Certified correlations of the spin-(½, ½, 3/2) Heisenberg three-leg ladder

Each cell n ∈ ℤ has spins aₙ, bₙ and cₙ of lengths ½, ½ and 3/2 (ħ = 1), and

H = Σₙ [aₙ·aₙ₊₁ + bₙ·bₙ₊₁ + cₙ·cₙ₊₁ + 0.5 (aₙ·bₙ + bₙ·cₙ)].

Bound the mean of O = bₙ·bₙ₊₁, averaged over n, in every ground state, and then other correlations.

Bounds, including those on probabilities, are rounded outwards (lower ones down, upper ones up). Widths and probabilities come from the printed bounds.

The spectrum of O runs from −0.75 to 0.25. A matrix-product state of bond dimension χ = 48 has energy at most U = −4.0659 per cell. A ground state of H is a trial state for H + tΣₙO, so if that operator's energy is at least L(t), then t⟨O⟩ ≥ L(t) − U.

Averaged over translations, any state's density matrix on the consecutive sites c₁, a₂, b₂, c₂, a₃, b₃, c₃, a₄, b₄ (written c₁…b₄) has equal marginals on its first and last six spins. Minimizing the energy over all such matrices, at round values of t picked with hindsight from the optimization below, gives:

t | L(t) | ⟨O⟩
−2 | −3.848 | ≤ −0.108
−1 | −3.908 | ≤ −0.157
−0.5 | −4.085 | ≤ 0.039
10 | −9.056 | ≥ −0.500
20 | −14.031 | ≥ −0.499
50 | −29.013 | ≥ −0.499

With t optimized for each side, and shown rounded, the interval closes as follows. Each row rests on separate certificates, which are not printed. At infinite t, H drops out, which leaves a bound on O alone, such as an end of its spectrum. Widths are fractions of the operator's spectral range.

best cluster tried of each length, by L(0) | L(0) | best t (lower, upper) | ⟨O⟩ | width | time
a₁…c₂ | −5.400 | ∞, −∞ | −0.75 to 0.25 | 100% | 0.1 s
c₁…c₃ | −4.673 | ∞, −1.53 | −0.75 to 0.004 | 75% | 0.2 s
c₁…a₄ | −4.432 | ∞, −1.292 | −0.75 to −0.150 | 60% | 0.7 s
c₁…b₄ | −4.282 | 17, −1.39 | −0.499 to −0.194 | 31% | 5 s

Without any U, c₁…b₄ allows −0.501 to 0.25; with U = −3.24999 (χ = 1), −0.501 to 0.25; with U = −3.709 (χ = 2), −0.501 to 0.051; with U = −3.86 (χ = 4), −0.501 to −0.050; with U = −4.003 (χ = 8), −0.500 to −0.150.

The same method bounds other means. The last two columns, from the density matrix that gives L(0) and from the trial state, are uncertified.

operator | spectral range | proved on c₁…b₄ | width | at L(0) | trial state
aₙ·aₙ₊₁ | 1 | −0.501 to −0.229 | 27% | −0.470 | −0.419
bₙ·bₙ₊₁ | 1 | −0.499 to −0.194 | 31% | −0.409 | −0.369
cₙ·cₙ₊₁ | 6 | −3.001 to −2.664 | 5.6% | −2.921 | −2.768
aₙ·bₙ | 1 | −0.558 to 0.185 | 74% | −0.213 | −0.242
bₙ·cₙ | 2 | −1.154 to 0.006 | 58% | −0.749 | −0.776
cₙ·aₙ₊₁ | 2 | −0.973 to 0.562 | 77% | −0.330 | −0.446
aₙ·cₙ | 2 | −0.638 to 0.75 | 69% | 0.335 | 0.450
bₙ·aₙ₊₁ | 1 | −0.248 to 0.25 | 50% | 0.161 | 0.183
cₙ·bₙ₊₁ | 2 | −0.034 to 0.75 | 39% | 0.600 | 0.634

These averages over n have consequences. The spins cₙ and cₙ₊₁ are entangled for at least some n, as −2.664 < −2.25, the limit for separable states. The spins bₙ and cₙ add up to 1 with mean probability 37.2 to 95.2%. The signs of ⟨aₙ·bₙ⟩, ⟨bₙ·cₙ⟩, ⟨cₙ·aₙ₊₁⟩, ⟨aₙ·cₙ⟩, ⟨bₙ·aₙ₊₁⟩ and ⟨cₙ·bₙ₊₁⟩ stay open.